Completing the square for He₆H¹²⁺ as a hexagonal pyramid

Nuclei 1–6 (charge 2) are at height z = 0, 0.6 from the z axis, at azimuths 0°, 60°, …, 300°; nucleus 7 (charge 1) is at (0,0,0.6). They are held fixed. An electron in ℝ³, at distances r₁, …, r₇ from them, has H = −½Δ − 2/r₁ − … − 2/r₆ − 1/r₇ in atomic units. We bound its ground energy E from below by an inequality that holds point by point.

Bounds are rounded outwards (lower ones down, upper ones up), and the proved floor on W also leaves a small margin. Gaps, and the percentages of them closed, come from the printed numbers.

For any real vector field F, ‖∇ψ + Fψ‖² ≥ 0 shows that E is at least the infimum of W = V + ½div F − ½|F|², V being H's potential. With unit vectors uᵢ pointing away from the nuclei, div uᵢ = 2/rᵢ. So F = 2u₁ + 2u₂ + 2u₃ + 2u₄ + 2u₅ + 2u₆ + u₇ cancels V exactly, but reaches |F| = 13 far away and proves only E ≥ −84.5.

The point group C₆v makes the sites within {1–6} equivalent. The distances are
site | to 1 | to 2 | to 3 | to 4 | to 5 | to 6 | to 7
1 | 0 | 0.6 | 1.04 | 1.2 | 1.04 | 0.6 | 0.849
7 | 0.849 | 0.849 | 0.849 | 0.849 | 0.849 | 0.849 | 0

Keep those cusps but let F = Σ fᵢuᵢ weaken with tᵢ = rᵢ/(rᵢ + 0.8). Then V + ½div F = Σ [(fᵢ − Zᵢ)/rᵢ + ½uᵢ·∇fᵢ], Zᵢ being the charges. Tuning the coefficients, and then searching among round ones nearby, gives
f₁ = 2 − 4t₁ − 7.5t₁² + 4.5t₁(t₂+t₆) + 1.5t₁(t₃+t₅) − 2t₁t₄ + 0.5t₁t₇,
f₇ = 1 − 1.5t₇ − 3t₇² + 0.5t₇(t₁+t₂+t₃+t₄+t₅+t₆),
and the others by symmetry. Far away every t is 1, so Σ fᵢ = 6×1 + (−0.5) = 5.5 and W = −15.125. At some nearer points, in floating point, with W from the two rounded columns before it:
point | all tᵢ | all fᵢ | V + ½div F | ½F² | W
centroid | 0.43 0.43 0.43 0.43 0.43 0.43 0.39 | 0.82 0.82 0.82 0.82 0.82 0.82 0.46 | −17.919 | 0.029 | −17.948
midway 1–2 | 0.27 0.27 0.50 0.57 0.57 0.50 0.50 | 1.49 1.49 0.31 0.49 0.49 0.31 0.18 | −15.828 | 1.083 | −16.911
midway 1–7 | 0.35 0.43 0.51 0.54 0.51 0.43 0.35 | 1.27 0.83 0.52 0.55 0.52 0.83 0.60 | −15.839 | 1.995 | −17.834
midway 1–3 | 0.39 0.27 0.39 0.50 0.53 0.50 0.46 | 0.87 1.50 0.87 0.51 0.61 0.51 0.28 | −17.609 | 0.032 | −17.641
midway 1–4 | 0.43 0.43 0.43 0.43 0.43 0.43 0.43 | 0.84 0.84 0.84 0.84 0.84 0.84 0.36 | −17.908 | 0.064 | −17.972
At a nucleus W stays finite, but can depend on the direction of approach: −16.38 ± 1.33 at 1 and −15.97 ± 1.88 at 7. The lowest value that a search finds is −18.118, at the distances 0.64, 0.64, 0.64, 0.64, 0.65, 0.64, 0.83 from the nuclei. Points prove nothing between them, so interval arithmetic covers space, up to symmetry, with about 30000 boxes, and proves W ≥ −18.13 in all of them and beyond. Hence E ≥ −18.13.

W is concave in the coefficients, so tuning them is a convex problem. The proved floors below come from unrounded coefficients, tuned with a penalty on their size and a margin far away to spare boxes; the last column is the optimum without those, on sample points and uncertified. If ten million boxes give no proof, the penalty is raised, and the table counts only the last try. Gaps are measured from the top of −17.3229 ≤ E ≤ −17.3179, which 18 Sturmian shells give in 2.4 s.
terms in fᵢ | coefficients | E ≥ | gap/(−E) | boxes | time | optimum
tᵢ | 2 | −24.4 | 41% | 2000 | 0.9 s | −24.2
up to tᵢ² | 4 | −24 | 39% | 2000 | 0.5 s | −23.8
up to tᵢ⁴ | 8 | −19.2 | 11% | 20000 | 0.9 s | −19.1
up to tᵢ², tᵢtⱼ | 9 | −17.94 | 3.6% | 200000 | 3.5 s | −17.90
up to tᵢ³, tᵢtⱼ | 11 | −17.5 | 1.1% | 1000000 | 16 s | −17.50
up to tᵢ⁴, tᵢtⱼ, tᵢ²tⱼ, tᵢtⱼ² | 23 | −17.388 | 0.40% | 7000000 | 69 s | −17.376

From the optimum −23.8, two more powers of tᵢ close 73% of the gap, and the products tᵢtⱼ instead close 91%. Leaving out one product and its symmetric partners lowers the optimum −17.90 to −18.25 for t₁t₇ (0.849 apart), but widens the fourth row's optimal gap by under a fifth for t₁t₂ (0.6 apart), t₁t₃ (1.04 apart) or t₁t₄ (1.2 apart).